15 free fermions in a polyomino of 14 squares

· · A B C
D E F G ·
H I J K ·
L M N · ·

A to N are unit squares. Spinless fermions fill the lowest 15 levels λₙ of the continuum −∇² in their union, which has hard walls. Bound each level and the total energy. Is Weyl's two-term formula a bound?

Bounds are rounded outwards (lower ones down, upper ones up). Gaps and percentages come from the printed numbers.

With area 14, the Li–Yau bound on the sum is 2π×15²/14 ≥ 100.9. Cutting the region into rectangles, and freeing each side that isn't entirely wall, lowers every level. A rectangle's levels are π² times the sum of (half-waves/length)² along x and y:

piece | size | hard on | levels/π²
AB | 2×1 | left, top | (1/4)² + (1/2)² = 5/16; (3/4)² + (1/2)² = 13/16; too high: (5/4)² + (1/2)² = 29/16
C | 1×1 | right, bottom, top | (1/2)² + 1 = 5/4; too high: (3/2)² + 1 = 13/4
DEFHIJLMN | 3×3 | left, bottom | (1/6)² + (1/6)² = 1/18; (1/6)² + (1/2)² = 5/18; (1/2)² + (1/6)² = 5/18; (1/2)² + (1/2)² = 1/2; (1/6)² + (5/6)² = 13/18; (5/6)² + (1/6)² = 13/18; (1/2)² + (5/6)² = 17/18; (5/6)² + (1/2)² = 17/18; (1/6)² + (7/6)² = 25/18; (5/6)² + (5/6)² = 25/18; (7/6)² + (1/6)² = 25/18; too high: (1/2)² + (7/6)² = 29/18
GK | 1×2 | right, bottom | (1/2)² + (1/4)² = 5/16; (1/2)² + (3/4)² = 13/16; too high: (1/2)² + (5/4)² = 29/16

Hard partitions raise every level:

piece | size | levels/π²
ABC | 3×1 | (1/3)² + 1 = 10/9; (2/3)² + 1 = 13/9; 1 + 1 = 2; too high: (4/3)² + 1 = 25/9
DEFHIJLMN | 3×3 | (1/3)² + (1/3)² = 2/9; (1/3)² + (2/3)² = 5/9; (2/3)² + (1/3)² = 5/9; (2/3)² + (2/3)² = 8/9; (1/3)² + 1 = 10/9; 1 + (1/3)² = 10/9; (2/3)² + 1 = 13/9; 1 + (2/3)² = 13/9; (1/3)² + (4/3)² = 17/9; (4/3)² + (1/3)² = 17/9; 1 + 1 = 2; too high: (2/3)² + (4/3)² = 20/9
GK | 1×2 | 1 + (1/2)² = 5/4; 1 + 1 = 2; too high: 1 + (3/2)² = 13/4

Crouzeix–Raviart levels μₙ on triangles of diameter at most h give 1/λₙ ≤ 1/μₙ + (0.1893h)² (Liu). This proves λ₁₈ ≥ 20.4, which lets the Lehmann–Goerisch method turn 17 piecewise polynomial Ritz functions into lower bounds. Level by level, there are four lower bounds and two upper ones:

n | ≥ cut | ≥ enclosing 5×4 box | ≥ Liu | ≥ Lehmann | ≤ Ritz | ≤ partitioned
1 | 0.54 | 1.01 | 1.78 | 1.79875 | 1.79876 | 2.20
2 | 2.74 | 2.19 | 3.28 | 3.30692 | 3.30694 | 5.49
3 | 2.74 | 2.86 | 5.10 | 5.14223 | 5.14225 | 5.49
4 | 3.08 | 4.04 | 5.64 | 5.67420 | 5.67422 | 8.78
5 | 3.08 | 4.16 | 7.22 | 7.28316 | 7.28318 | 10.97
6 | 4.93 | 5.94 | 8.30 | 8.39935 | 8.39939 | 10.97
7 | 7.12 | 6.02 | 10.04 | 10.16131 | 10.16136 | 10.97
8 | 7.12 | 6.93 | 10.64 | 10.75362 | 10.75367 | 12.34
9 | 8.01 | 7.13 | 11.36 | 11.49106 | 11.49112 | 14.26
10 | 8.01 | 8.78 | 12.57 | 12.73795 | 12.73803 | 14.26
11 | 9.32 | 9.10 | 13.76 | 13.94702 | 13.94710 | 14.26
12 | 9.32 | 10.26 | 14.01 | 14.22508 | 14.22518 | 18.65
13 | 12.33 | 10.48 | 16.41 | 16.67137 | 16.67166 | 18.65
14 | 13.70 | 11.44 | 16.86 | 17.11534 | 17.11626 | 19.74
15 | 13.70 | 11.86 | 17.83 | 18.12761 | 18.12907 | 19.74

Below, bracketing sums the cut and partitioned columns, and the finer Liu row and the last row sum theirs. The other rows are separate runs. Rows with a polynomial degree use Lehmann–Goerisch and Ritz, on meshes that are plain or graded towards the re-entrant corners. Liu's totals are compared with the last upper bound.

method | size | total ≥ | total ≤ | gap/upper | time
bracketing | 4 and 3 pieces | 105 | 187 | 44% | –
Liu, h = 0.50 | 318 edges | 131.9 | – | 16% | 50 ms
Liu, h = 0.13 | 5304 edges | 154.8 | – | 1.3% | 0.7 s
degree 2 | 95 functions | no bound, as Ritz value 17 is 23.44 | 165.5 | – | 8 ms
degree 3 | 226 functions | 151.8 | 157.6 | 3.7% | 30 ms
degree 3, graded | 532 functions | 153.9 | 157.3 | 2.2% | 60 ms
degree 5, graded | 2396 functions | 156.8349 | 156.8382 | 0.0021% | 0.2 s

With perimeter 18, Weyl's (14λ − 18√λ)/(4π) = n − 1/2 gives 2.47, 3.88, 5.17, 6.39, 7.58, 8.74, 9.87, 11.0, 12.1, 13.2, 14.3, 15.4, 16.4, 17.5, 18.6. It is over 0.6% too high for n = 1, 2, 4, 5, 6, 8, 9, 10, 11, 12, 14 and 15 and over 0.6% too low for n = 7 and 13, so it bounds the levels from neither side. Its total is 163.